Bounds on C₃¹⁶⁺ (line, R = 0.3 bohr) carried over from other molecules

Two electrons move in the continuum around fixed nuclei: C(1), C(2) and C(3) lie on a line in that order, with spacing R, where R = 0.3. In atomic units Ĥ = h₁ + h₂ + 1/r₁₂, with h = −∇²/2 − 6/r_C(1) − 6/r_C(2) − 6/r_C(3). Energies omit the nuclear repulsion, 2·36/0.3 + 36/0.6 = 300. The point group is D∞h, of whose rotations about the z axis only multiples of 45° are used to sort the states. How well do certified results for other charges and sizes bound the energy E of its lowest singlet and triplet, with no new integral?

Bounds are rounded outwards (lower ones down, upper ones up), with L/κ and its weighted sum rounded down and the cost of missing charge up. Percentages come from the printed numbers.

Let another molecule have the certified lower bound L, and fit on some of these centres when enlarged κ times. Scaling gives κT − ΣZ/r + 1/r₁₂ ≥ L/κ with its charges Z, where T is the kinetic energy. Averaging over equivalent placings shares those charges out. From a library of solved molecules of comparable charge and size, a linear program picks some, with weights w that use no more repulsion than Ĥ has (Σw ≤ 1), and leave a share t = 1 − Σwκ ≥ 0 of T. If charges totalling z are missing once w is rounded down, they and tT are bounded like a hydrogenic atom, which costs z²/t for singlets and 5z²/(8t) for triplets. Then E is at least Σ wL/κ less that cost. Each row names a molecule, its charges and the centres that it is put on, and κ is the first two centres' distance here over that in the molecule (rounded up if irrational).

singlets of diatomics | L | κ | Z at C(1) | Z at C(2) | L/κ | w
Ne₂¹⁸⁺ (10, 10) on C(1), C(3) | −141.214 | 0.6/0.5 = 1.2 | 10 | 0 | −117.679 | 2/11
NeO¹⁶⁺ (10, 8) on C(2), C(1) | −166.607 | 0.3/0.25 = 1.2 | 4 | 10 | −138.840 | 3/11
FO¹⁵⁺ (9, 8) on C(2), C(1) | −121.353 | 0.3/0.4 = 0.75 | 4 | 9 | −161.804 | 4/11
F₂¹⁶⁺ (9, 9) on C(1), C(3) | −110.990 | 0.6/0.6 = 1 | 9 | 0 | −110.990 | 2/11
weighted sum |  | 1 | 6 | 6 | −138.2795 | 1

No charge is missing, so E ≥ −138.2795.

singlets of up to three centres | L | κ | Z at C(1) | Z at C(2) | L/κ | w
B₃¹³⁺ (5, 5, 5) on C(1), C(2), C(3) | −73.053 | 0.3/0.4 = 0.75 | 5 | 5 | −97.404 | 0.457
B₃¹³⁺ (5, 5, 5) on C(1), C(2), C(3) | −57.240 | 0.3/0.6 = 0.5 | 5 | 5 | −114.480 | 0.342
Ne₂¹⁸⁺ (10, 10) on C(1), C(3) | −141.214 | 0.6/0.5 = 1.2 | 10 | 0 | −117.679 | 0.2
weighted sum |  | 0.75375 | 5.995 | 3.995 | −107.2016 | 0.999

With z = 2·0.005 + 2.005 and t = 0.24625, E ≥ −107.2016 − 16.4883 = −123.6899. From above, the library's best singlet trial function for this shape, that of B₃¹³⁺ (5, 5, 5) on C(1), C(2), C(3), with κ = 0.75, has T ≤ 29.561, 1/r₁₂ ≤ 3.038 and Σ1/r ≥ 5.732 at C(1)/C(3) and 9.665 at C(2), so E ≤ 29.561/0.75² + (3.038 − 12·5.732 − 6·9.665)/0.75 ≤ −112.428.

triplets of diatomics | L | κ | Z at C(1) | Z at C(2) | L/κ | w
NeO¹⁶⁺ (10, 8) on C(2), C(1) | −137.239 | 0.3/0.25 = 1.2 | 4 | 10 | −114.366 | 0.536
FN¹⁴⁺ (9, 7) on C(2), C(1) | −99.947 | 0.3/0.4 = 0.75 | 3.5 | 9 | −133.263 | 0.057
F₂¹⁶⁺ (9, 9) on C(1), C(3) | −102.357 | 0.6/0.8 = 0.75 | 9 | 0 | −136.476 | 0.405
weighted sum |  | 0.9897 | 5.9885 | 5.873 | −124.1690 | 0.998

With z = 2·0.0115 + 0.127 and t = 0.0103, E ≥ −124.1690 − 1.3653 = −125.5343.

triplets of up to three centres | L | κ | Z at C(1) | Z at C(2) | L/κ | w
B₃¹³⁺ (5, 5, 5) on C(1), C(2), C(3) | −65.605 | 0.3/0.4 = 0.75 | 5 | 5 | −87.474 | 0.764
B₃¹³⁺ (5, 5, 5) on C(1), C(2), C(3) | −53.552 | 0.3/0.6 = 0.5 | 5 | 5 | −107.104 | 0.035
Ne₂¹⁸⁺ (10, 10) on C(1), C(3) | −138.079 | 0.6/0.5 = 1.2 | 10 | 0 | −115.066 | 0.2
weighted sum |  | 0.8305 | 5.995 | 3.995 | −93.5920 | 0.999

With z = 2·0.005 + 2.005 and t = 0.1695, E ≥ −93.5920 − 14.9714 = −108.5634. From above, the library's best triplet trial function for this shape, that of B₃¹³⁺ (5, 5, 5) on C(1), C(2), C(3), with κ = 0.75, has T ≤ 34.226, 1/r₁₂ ≤ 1.810 and Σ1/r ≥ 6.450 at C(1)/C(3) and 7.427 at C(2), so E ≤ 34.226/0.75² + (1.810 − 12·6.450 − 6·7.427)/0.75 ≤ −99.356.

Solving this system directly shows the losses. In brackets is each bound's distance from the direct upper bound, relative to the ionization energy (the ion's ground energy, from a separate trial function, less this level's upper bound: −58.383 + 112.738 = 54.355 for ¹Σg⁺, −58.383 + 99.728 = 41.345 for ³Σu⁺):

spin | direct enclosure | direct, without electron repulsion | carried lower bounds | carried upper bound
singlet | [−112.7386899, −112.7386660] | −116.776 (7.4%) | −138.2795 (47%), −123.6899 (20%) | −112.428 (0.57%)
triplet | [−99.7286315, −99.7285933] | −102.094 (5.7%) | −125.5343 (62%), −108.5634 (21%) | −99.356 (0.90%)

The carried bounds alone put the triplet at least 3.8646 above the singlet.